Where Temple's bound loses for ¹A₁g, ³E₁u and ¹E₁u in two electrons on six charges 1/2 (regular hexagon, R = 3 bohr)

Two electrons move in the continuum around fixed point charges: X(1), X(2), X(3), X(4), X(5) and X(6) go round a regular hexagon of side R, where R = 3. In atomic units Ĥ = h₁ + h₂ + 1/r₁₂, with h = −∇²/2 − (1/2)/r_X(1) − (1/2)/r_X(2) − (1/2)/r_X(3) − (1/2)/r_X(4) − (1/2)/r_X(5) − (1/2)/r_X(6). Energies omit the Coulomb energy among the centres, 6·(1/4)/3 + 6·(1/4)/5.196 + 3·(1/4)/6 ≈ 0.914. The point group is D6h, with X(1) at (3.00, 0, 0) and the others placed by symmetry. In each of the sectors ¹A₁g (totally symmetric), ³E₁u (transforming like x) and ¹E₁u, the levels are E₀ ≤ E₁ ≤ …, with each multiplet counted once. How is a trial function's residual spread over kinetic energy, and what does weighting it gain?

Bounds are rounded outwards (lower ones and ρ down, upper ones up), and gaps and percentages come from the printed numbers. Gaps, w and w·m are rounded up, and shares of ‖r‖² down.

Certified lower bounds on the levels of h include −0.8350 (1a₁g), −0.6997 (1e₁u), −0.5178 (1e₂g), −0.4520 (2a₁g) and −0.3492 (2e₁u). Their sums bound the levels of Ĥ, as the repulsion is positive. Bazley's projection, 1/r₁₂ ≥ (Q r₁₂ Q)⁻¹ with Q spanned by the pairs of 31 orbitals, restores part of it:

sector | some low configurations without repulsion | Bazley's E₀ ≥ | Bazley's E₁ ≥
¹A₁g | (1a₁g)² −1.6700, (1e₁u)² −1.3994, 1a₁g 2a₁g −1.2870 | −1.3994 | −1.1176
³E₁u | 1a₁g 1e₁u −1.5347, 1e₁u 1e₂g −1.2175, 1a₁g 2e₁u −1.1842 | −1.3271 | −1.0810
¹E₁u | 1a₁g 1e₁u −1.5347, 1e₁u 1e₂g −1.2175, 1a₁g 2e₁u −1.1842 | −1.2310 | −1.0810

For a normalized ψ of K symmetrized correlated Gaussians, λ = ⟨Ĥ⟩ is an upper bound and r = (Ĥ − λ)ψ is the residual. If λ < ρ ≤ E₁, then (Ĥ − E₀)(Ĥ − ρ) ≥ 0, which gives Temple's E₀ ≥ λ − ‖r‖²/(ρ − λ). Even with half its kinetic energy, h is certified to stay above −0.99. So with T the electrons' kinetic energy and any s > 0, Ĥ + c ≥ (T + s)/2 for c = 1.98 + s/2. Dividing the product by Ĥ + c discounts the residual's short wavelengths, and gives the weighted bound E₀ ≥ λ − μ(ρ + c)/(ρ − λ) for a certified μ ≥ 2⟨r|(T + s)⁻¹|r⟩. Both norms are rounded up far enough to cover the rounding of λ.

Both norms come from m(t) = ⟨r|exp(−tT)|r⟩, in which kinetic energies above about 1/t are damped: ‖r‖² = m(0), and μ must be at least 2∫exp(−st)m(t)dt over t > 0. That integrand is convex, so trapezoids overestimate it, and any μ ≥ Σ w·m will do. The weight w is exp(−st) times the lengths of the intervals beside t, with 2/s for the unbounded one. Each sector's first table has m for several bases, and that sum for the largest, all rounded up. Its second compares some smaller bases' gaps with their error, estimated by the height δ of their λ above the best one.

¹A₁g has ρ = −1.118, s = 0.5 and c = 2.23:

t | m, K = 4 | m, K = 16 | m, K = 64 | w | w·m
0 | 0.0411 | 0.0122 | 0.00209 | 0.000100 | 2.09×10⁻⁷
0.0001 | not computed | not computed | 0.000331 | 0.000500 | 1.66×10⁻⁷
0.0005 | not computed | not computed | 0.000121 | 0.00190 | 2.30×10⁻⁷
0.002 | not computed | 0.00285 | 4.23×10⁻⁵ | 0.00950 | 4.02×10⁻⁷
0.01 | 0.0182 | 0.000952 | 1.33×10⁻⁵ | 0.0478 | 6.36×10⁻⁷
0.05 | 0.00699 | 0.000320 | 3.90×10⁻⁶ | 0.186 | 7.26×10⁻⁷
0.2 | 0.00267 | 9.86×10⁻⁵ | 1.03×10⁻⁶ | 0.860 | 8.86×10⁻⁷
1 | 0.000559 | 1.45×10⁻⁵ | 1.01×10⁻⁷ | 2.92 | 2.95×10⁻⁷

The sum is at most 3.55×10⁻⁶. With μ = 3.56×10⁻⁶ and λ = −1.3969017 the gap is 3.56×10⁻⁶·1.112/0.2789017 ≤ 0.0000142, against Temple's 0.00209/0.2789017 ≤ 0.00750. So E₀ ∈ [−1.3969159, −1.3969017].

K | λ | δ | ‖r‖² | μ | Temple gap/δ | weighted gap/δ
1 | −1.374 | 0.0229 | 0.0874 | 0.0466 | 15 | 8.8
2 | −1.3871 | 0.00980 | 0.0685 | 0.0218 | 26 | 9.2
4 | −1.3936 | 0.00330 | 0.0411 | 0.00653 | 45 | 8.0
8 | −1.39617 | 0.000732 | 0.0255 | 0.00184 | 125 | 10
16 | −1.39679 | 0.000112 | 0.0122 | 0.000285 | 391 | 10

³E₁u has ρ = −1.081, s = 0.5 and c = 2.23:

t | m, K = 4 | m, K = 16 | m, K = 64 | w | w·m
0 | 0.0427 | 0.0179 | 0.00272 | 0.000500 | 1.36×10⁻⁶
0.0005 | not computed | not computed | 0.000240 | 0.00200 | 4.80×10⁻⁷
0.002 | not computed | 0.00630 | 0.000110 | 0.00950 | 1.05×10⁻⁶
0.01 | 0.0185 | 0.00214 | 3.60×10⁻⁵ | 0.0478 | 1.73×10⁻⁶
0.05 | 0.00739 | 0.000663 | 1.17×10⁻⁵ | 0.186 | 2.18×10⁻⁶
0.2 | 0.00264 | 0.000211 | 3.54×10⁻⁶ | 0.860 | 3.05×10⁻⁶
1 | 0.000485 | 3.20×10⁻⁵ | 3.51×10⁻⁷ | 2.92 | 1.03×10⁻⁶

The sum is at most 1.09×10⁻⁵. With μ = 1.09×10⁻⁵ and λ = −1.3258910 the gap is 1.09×10⁻⁵·1.149/0.2448910 ≤ 0.0000512, against Temple's 0.00272/0.2448910 ≤ 0.0112. So E₀ ∈ [−1.3259422, −1.3258910].

K | λ | δ | ‖r‖² | μ | Temple gap/δ | weighted gap/δ
1 | −1.294 | 0.0319 | 0.0889 | 0.0530 | 13 | 9.0
2 | −1.3153 | 0.0106 | 0.0679 | 0.0205 | 27 | 9.5
4 | −1.3228 | 0.00309 | 0.0427 | 0.00640 | 57 | 9.8
8 | −1.3247 | 0.00119 | 0.0288 | 0.00250 | 99 | 9.9
16 | −1.32565 | 0.000241 | 0.0179 | 0.000598 | 304 | 12

¹E₁u has ρ = −1.081, s = 0.5 and c = 2.23:

t | m, K = 4 | m, K = 16 | m, K = 64 | w | w·m
0 | 0.0625 | 0.0196 | 0.00351 | 0.000500 | 1.76×10⁻⁶
0.0005 | not computed | not computed | 0.000579 | 0.00200 | 1.16×10⁻⁶
0.002 | not computed | 0.00832 | 0.000246 | 0.00950 | 2.34×10⁻⁶
0.01 | 0.0401 | 0.00307 | 8.19×10⁻⁵ | 0.0478 | 3.92×10⁻⁶
0.05 | 0.0218 | 0.000992 | 2.80×10⁻⁵ | 0.186 | 5.21×10⁻⁶
0.2 | 0.00715 | 0.000360 | 8.50×10⁻⁶ | 0.860 | 7.31×10⁻⁶
1 | 0.00113 | 6.51×10⁻⁵ | 1.01×10⁻⁶ | 2.92 | 2.95×10⁻⁶

The sum is at most 2.47×10⁻⁵. With μ = 2.47×10⁻⁵ and λ = −1.225953 the gap is 2.47×10⁻⁵·1.149/0.144953 ≤ 0.000196, against Temple's 0.00351/0.144953 ≤ 0.0243. So E₀ ∈ [−1.226149, −1.225953].

K | λ | δ | ‖r‖² | μ | Temple gap/δ | weighted gap/δ
1 | −1.189 | 0.0370 | 0.0980 | 0.0639 | 25 | 18
2 | −1.208 | 0.0180 | 0.0773 | 0.0335 | 34 | 17
8 | −1.2239 | 0.00205 | 0.0375 | 0.00464 | 128 | 18
16 | −1.22553 | 0.000423 | 0.0196 | 0.000951 | 321 | 18

At most 2.72 m(t) of ‖r‖² can lie at kinetic energies T < 1/t, so the rest lies higher. That share is shown for the largest basis, using a lower bound on its ‖r‖². The table also gives the factors by which the error and the two norms fall as K grows, and the enclosure's width relative to the ionization energy (the ion's ground energy, from a separate trial function, less this level's upper bound: −0.835 + 1.396 = 0.561 for ¹A₁g, −0.835 + 1.325 = 0.490 for ³E₁u, −0.835 + 1.225 = 0.390 for ¹E₁u).

sector | share of ‖r‖² | K | δ falls by | μ by | ‖r‖² by | width | seconds for the largest basis
¹A₁g | 1 − 2.72·0.000121/0.00207 ≥ 84% at T > 2000 | 4 → 16 | 29 | 23 | 3.4 | 0.0025% | 51
³E₁u | 1 − 2.72·0.000240/0.00271 ≥ 75% at T > 2000 | 4 → 16 | 13 | 11 | 2.4 | 0.010% | 48
¹E₁u | 1 − 2.72·0.000246/0.00350 ≥ 80% at T > 500 | 2 → 16 | 43 | 35 | 3.9 | 0.050% | 46